A sum of squares for free fermions on two triangles that share a side

The c are fermion operators, and n = c†c. There are N particles. Enclose the lowest eigenvalue E₀ of
  (a) H = 2n₂ + 2n₃ + (c†₁c₂ + c†₁c₃ − 3c†₂c₃ + c†₂c₄ − c†₃c₄ + h.c.); N = 2
  (b) H = (c†₁c₂ + c†₁c₃ + 2c†₂c₃ − 2c†₂c₄ + 2c†₃c₄ + h.c.); N = 2

Bounds are rounded outwards (lower ones down, upper ones up). Unless stated otherwise, percentages come from the rounded numbers as printed.

(a) The aim is to write the energy as a constant plus squares A†A, whose means cannot be negative. H is unchanged by complex conjugation. Average the ground state over the group that this generates, and write ≃ between operators that then have equal means. Then H ≃ 2n₂ + 2n₃ + 2c†₁c₂ + 2c†₁c₃ − 6c†₂c₃ + 2c†₂c₄ − 2c†₃c₄. Take
  A₁ = 2c₁ + c₂ + c₃
    A₁†A₁ = 4n₁ + n₂ + n₃ + (2c†₁c₂ + 2c†₁c₃ + c†₂c₃ + h.c.) ≃ 4n₁ + n₂ + n₃ + 4c†₁c₂ + 4c†₁c₃ + 2c†₂c₃
  A₂ = 8c₂ − 8c₃ + 3c₄
    A₂†A₂ = 64n₂ + 64n₃ + 9n₄ − (64c†₂c₃ − 24c†₂c₄ + 24c†₃c₄ + h.c.) ≃ 64n₂ + 64n₃ + 9n₄ − 128c†₂c₃ + 48c†₂c₄ − 48c†₃c₄
  A₃ = c†₁ − c†₂ − c†₃
    A₃†A₃ = 3 − n₁ − n₂ − n₃ + (c†₁c₂ + c†₁c₃ − c†₂c₃ + h.c.) ≃ 3 − n₁ − n₂ − n₃ + 2c†₁c₂ + 2c†₁c₃ − 2c†₂c₃
  (Σn − 2) = −2 + n₁ + n₂ + n₃ + n₄, whose mean is 0
Let W = 16A₁†A₁ + 3A₂†A₂ + 40A₃†A₃ − 24(Σn − 2), and compare it with the energy term by term:
operator | coefficient in W | in 72H
c†₁c₂ | 16·4 + 40·2 = 144 | 144
c†₁c₃ | 16·4 + 40·2 = 144 | 144
c†₂c₃ | 16·2 + 3·(−128) + 40·(−2) = −432 | −432
c†₂c₄ | 3·48 = 144 | 144
c†₃c₄ | 3·(−48) = −144 | −144
n₂ | 16 + 3·64 + 40·(−1) − 24 = 144 | 144
n₃ | 16 + 3·64 + 40·(−1) − 24 = 144 | 144
n₁ | 16·4 + 40·(−1) − 24 = 0 | 0
n₄ | 3·9 − 24 = 3 | 0
1 | 40·3 − 24·(−2) = 168 | 0
So 72H ≃ W − 168 − 3n₄. As ⟨W⟩ ≥ 0 and products of n's have means in [0, 1] and the other terms in [−½, ½], E₀ ≥ (−168 − 3)/72 = −19/8 = −2.375.

For an upper bound, take the state (unnormalized; a ket lists its sites' occupations, and its own creation operators stand in the order of those sites):
  |1100⟩ − |1010⟩ − 5|1001⟩ + 2|0110⟩ + 5|0101⟩ + 5|0011⟩ on sites 1, 2, 3 and 4, with ⟨c†₁c₂⟩ = ⟨c†₁c₃⟩ = −1/3, ⟨c†₂c₃⟩ = 8/27, ⟨c†₂c₄⟩ = −5/27, ⟨c†₃c₄⟩ = 5/27, ⟨n₂⟩ = ⟨n₃⟩ = 10/27
This gives 4·(−1/3) − 6·(8/27) + 2·(−5/27) − 2·(5/27) = −104/27 from the hopping and 4·(10/27) = 40/27 from the site terms. So ⟨H⟩ = −64/27 ≤ −2.3703.

Hence −2.375 ≤ E₀ ≤ −2.3703, a gap of 0.12% of the energy that the trial state gains by hopping (3.852). Numerically (uncertified) E₀ ≈ −2.37228, so the lower bound has 58% of the slack. Of the unrounded lower bound's slack in the ground state, in shares rounded to add up, the squares in turn hold 0%, 1%, 0%, and the leftover terms 99%.

(b) Average as before. Then H ≃ 2c†₁c₂ + 2c†₁c₃ + 4c†₂c₃ − 4c†₂c₄ + 4c†₃c₄. Take
  A₁ = 2c₁ + 3c₂ + 3c₃
    A₁†A₁ = 4n₁ + 9n₂ + 9n₃ + (6c†₁c₂ + 6c†₁c₃ + 9c†₂c₃ + h.c.) ≃ 4n₁ + 9n₂ + 9n₃ + 12c†₁c₂ + 12c†₁c₃ + 18c†₂c₃
  A₂ = c†₂ − c†₃ + c†₄
    A₂†A₂ = 3 − n₂ − n₃ − n₄ + (c†₂c₃ − c†₂c₄ + c†₃c₄ + h.c.) ≃ 3 − n₂ − n₃ − n₄ + 2c†₂c₃ − 2c†₂c₄ + 2c†₃c₄
  A₃ = 8c†₁ − 3c†₂ − 3c†₃
    A₃†A₃ = 82 − 64n₁ − 9n₂ − 9n₃ + (24c†₁c₂ + 24c†₁c₃ − 9c†₂c₃ + h.c.) ≃ 82 − 64n₁ − 9n₂ − 9n₃ + 48c†₁c₂ + 48c†₁c₃ − 18c†₂c₃
  (Σn − 2) = −2 + n₁ + n₂ + n₃ + n₄, whose mean is 0
Let W = A₁†A₁ + 60A₂†A₂ + A₃†A₃ + 60(Σn − 2):
operator | in W | in 30H
c†₁c₂ | 12 + 48 = 60 | 60
c†₁c₃ | 12 + 48 = 60 | 60
c†₂c₃ | 18 + 60·2 − 18 = 120 | 120
c†₂c₄ | 60·(−2) = −120 | −120
c†₃c₄ | 60·2 = 120 | 120
n₁ | 4 − 64 + 60 = 0 | 0
n₂ | 9 + 60·(−1) − 9 + 60 = 0 | 0
n₃ | 9 + 60·(−1) − 9 + 60 = 0 | 0
n₄ | 60·(−1) + 60 = 0 | 0
1 | 60·3 + 82 + 60·(−2) = 142 | 0
So 30H ≃ W − 142. As ⟨W⟩ ≥ 0, E₀ ≥ −71/15 ≥ −4.7334.

For an upper bound, take the state:
  3|1100⟩ − 3|1010⟩ + 3|1001⟩ + 2|0110⟩ − |0101⟩ − |0011⟩ on sites 1, 2, 3 and 4, with ⟨c†₁c₂⟩ = ⟨c†₁c₃⟩ = −3/11, ⟨c†₂c₃⟩ = −8/33, ⟨c†₂c₄⟩ = 1/3, ⟨c†₃c₄⟩ = −1/3
This gives 4·(−3/11) + 4·(−8/33) − 4·(1/3) + 4·(−1/3) = −52/11 from the hopping. So ⟨H⟩ = −52/11 ≤ −4.7272.

Hence −4.7334 ≤ E₀ ≤ −4.7272, a gap of 0.13% of the energy that the trial state gains by hopping (4.727). Numerically E₀ ≈ −4.73205, so the upper bound has 78% of the slack. The squares hold 79%, 0%, 21%.